A band-filling lower bound for the Hubbard model on the tetragonal lattice at n = 1/4

Spin-½ electrons move on an infinite three-dimensional lattice. The bond vectors, in the lattice basis, are of two types:
  α (in the layers): (1,0,0), (0,1,0), with t = 1
  β (between layers): (0,0,1), with t = 0.5
Each site has six bonds.

  H = −Σ_bonds t T_ij + Σ_sites U d_i,

with T_ij = Σ_σ (c†_iσ c_jσ + h.c.), n_i = n_i↑ + n_i↓ and d_i = n_i↑ n_i↓. Here U = 10. There are n = 1/4 electrons per site, and e is the ground-state energy per site. How well does Pauli's principle for the Hubbard operators bound e?

Bounds are rounded outwards (lower ones down, upper ones up). Gaps come from the printed numbers.

All sites are equivalent, so a ground state averaged over lattice symmetries and spin rotations has ⟨n_iσ⟩ = 1/8. Split c_σ into ξ_σ = c_σ(1 − n_−σ) and η_σ = c_σ n_−σ. Their mean anticommutators are 7/8 and 1/8, with no cross term. On a site Σ_σ η†η = 2d and ξ†η = 0, so for any μ and λ, H − μN is a quadratic form in (ξ, η). Each level ε of the hopping matrix gives it the block [[ε − μ, ε − λ], [ε − λ, ε − μ + 5]]. Since 0 ≤ A†A ≤ {A, A†} for any sum A of these operators, the matching block of occupations lies between 0 and diag(7/8, 1/8). Its least energy f is the sum of the negative eigenvalues of that diagonal matrix times the form's block. They solve E² − τE + D = 0, with τ the product's trace and D its determinant. With both spins,
  e ≥ 0.25μ + 2 avg f(ε),
where avg is the mean over the levels.

The band is ε = −2 cos k₁ − 2 cos k₂ − cos k₃. Let w sum the products of t over the walks of j steps from the origin to each site. By j:
    1: 1 on (−1,0,0), (0,−1,0), (0,1,0), (1,0,0); 0.5 on (0,0,−1), (0,0,1). Σw² = 4.5.
    2: 4.5 on (0,0,0); 2 on (−1,−1,0), (−1,1,0), (1,−1,0), (1,1,0); 1 on (−2,0,0), (−1,0,−1), (−1,0,1), (0,−2,0), (0,−1,−1), (0,−1,1), (0,1,−1), (0,1,1), (0,2,0), (1,0,−1), (1,0,1), (2,0,0); 0.25 on (0,0,−2), (0,0,2). Σw² = 48.375.
    3: 10.5 on 4 sites; 6.375 on (0,0,−1), (0,0,1); 3 on 16 sites; 1.5 on 8 sites; 1 on 4 sites; 0.75 on 8 sites; 0.125 on (0,0,−3), (0,0,3). Σw² = 692.8125.
    4: 48.375 on (0,0,0); 30 on 4 sites; 19.5 on 8 sites; 19 on 4 sites; 6.25 on (0,0,−2), (0,0,2); 6 on 20 sites; 4 on 8 sites; 3 on 8 sites; 2 on 8 sites; 1.5 on 8 sites; 1 on 4 sites; 0.5 on 8 sites; 0.0625 on (0,0,−4), (0,0,4). Σw² ≈ 11480.
The moment M_j = avg ε^j is (−1)^j w at the start, and M_2j = Σw². So M_2 = 4.5, M_4 = 48.375, M_6 = 692.8125 and M_8 ≈ 11480, and odd ones vanish. Numbers marked ≈ are rounded from exact fractions, which the later steps use.

A site's |t| add up to 5, so x = ε/5 lies in [−1, 1], and any polynomial p(x) ≤ f there gives a bound. It suffices that p ≤ 0, p ≤ τ and p² − τp + D ≥ 0, which exact root isolation confirms. The mean of x^j is M_j/5^j.
  μ = −5, λ = −5: τ = ε + 5.625, D = 0.546875ε + 2.734375, p = −0.001, and −1.25 + 2(−0.001) gives e ≥ −1.2520.
  μ = −2.6, λ = −3.7: τ = ε + 3.225, D = 0.30625ε + 4249/6400, p = −1.279x⁴ + 1.299x³ − 0.187x² − 0.073x − 0.005, and −0.65 + 2(−0.005 − 0.187 × 0.18 − 1.279 × 0.0774) gives e ≥ −0.9254.
  μ = −2.9, λ = −3.6: τ = ε + 3.525, D = 0.39375ε + 1393/1280, p = −0.644x⁶ + 1.415x⁵ − 0.945x⁴ + 0.108x³ + 0.074x² − 0.01x − 0.004, and −0.725 + 2(−0.004 + 0.074 × 0.18 − 0.945 × 0.0774 − 0.644 × 0.04434) gives e ≥ −0.9098.
For the last, with each entry rounded from its exact value:
ε | τ | D | roots | f | p
−5 | −1.475 | −0.880 | −1.931, 0.456 | −1.931 | −3.032
−3.75 | −0.225 | −0.388 | −0.746, 0.521 | −0.746 | −0.750
−2.5 | 1.025 | 0.104 | 0.114, 0.911 | 0 | −0.107
−1.25 | 2.275 | 0.596 | 0.302, 1.973 | 0 | −0.004
0 | 3.525 | 1.088 | 0.342, 3.183 | 0 | −0.004
1.25 | 4.775 | 1.580 | 0.358, 4.417 | 0 | −0.003
2.5 | 6.025 | 2.073 | 0.366, 5.659 | 0 | −0.002
3.75 | 7.275 | 2.565 | 0.372, 6.903 | 0 | −0.002
5 | 8.525 | 3.057 | 0.375, 8.150 | 0 | −0.006

Upper bounds come from trial states. Uncorrelated sites, filled at random so as to minimize just the on-site terms, have energy 0. A Hartree–Fock state (local spins up to 0.05, a net spin of 0.03 per site) gives e ≤ −0.7077. Separate rods holding 5/9 of the bonds, in matrix-product states of bond dimension 50, give e ≤ −0.6772. A gap is the distance from a lower bound to −0.7077, relative to the energy 0.7077 gained over the uncorrelated sites.

Higher degrees use longer walks:
highest degree allowed | μ | λ | lower bound | gap | seconds
2 | −5 | −5 | −1.2520 | 77% | 0.3
4 | −2.6 | −3.7 | −0.9254 | 31% | 0.2
6 | −2.9 | −3.6 | −0.9098 | 29% | 0.2
8 | −2.65 | −3.47 | −0.8805 | 24% | 0.2
12 | −2.6 | −3.33 | −0.8644 | 22% | 0.4
16 | −2.51 | −3.24 | −0.8557 | 21% | 0.5
24 | −2.5 | −3.18 | −0.8508 | 20% | 0.9

Bounding the two parts of H separately gives −0.8725 for the free band (at degree 24) and 0 for the on-site term, a gap of 23%. With λ = μ, so that no multiple of ξ†η = 0 is added to H − μ Σ c†c, degree 24 gives −0.8619 in place of −0.8508.

Anderson's bound instead spreads one cell of H − μN over equivalent terms of an operator h on the sites 011 101 110 111 121 211, numbered from 1, and takes its lowest level over all particle numbers. Sites are named by position, so 100 is the site at (1,0,0). The best weights, at μ = −4.04, round to
  h = −2(T_14 + T_24 + T_45 + T_46)/4 − 0.5 T_34 + 3.89(d_1 + d_2 + d_5 + d_6)/4 + 0.97 d_3 + 5.14 d_4 + 1.54(n_1 + n_2 + n_5 + n_6)/4 + 0.39 n_3 + 2.11 n_4.
With 0, 1, 2, … electrons the lowest levels are about 0.00, −0.164, −0.164, 0.29, 0.73, 1.20, 2.05, 3.37, 4.69, 6.02, 7.35, 10.62, 18.08. The proved minimum gives e ≥ −0.1644 − 4.04 × 0.25 = −1.1744. A separate certificate, not shown, has less rounded coefficients, and its own minimum over all particle numbers gives −1.1741.
Below, n varies, and new upper bounds are from mean-field states.
n | separate parts | degree 24 | cluster | upper bound
1/4 | −0.8725 | −0.8508 | −1.1741 | −0.7077
1/2 | −1.3877 | −1.2480 | −1.6164 | −0.8811
3/4 | −1.6627 | −1.2430 | −1.4928 | −0.7086
1 | −1.7517 | −0.6964 | −0.8472 | −0.4242
The cluster never beats the degree-24 bound here.

Result: −0.8508 ≤ e ≤ −0.7077, a gap of 20%. The lower bound comes from band filling at degree 24, by a separate certificate that is not shown.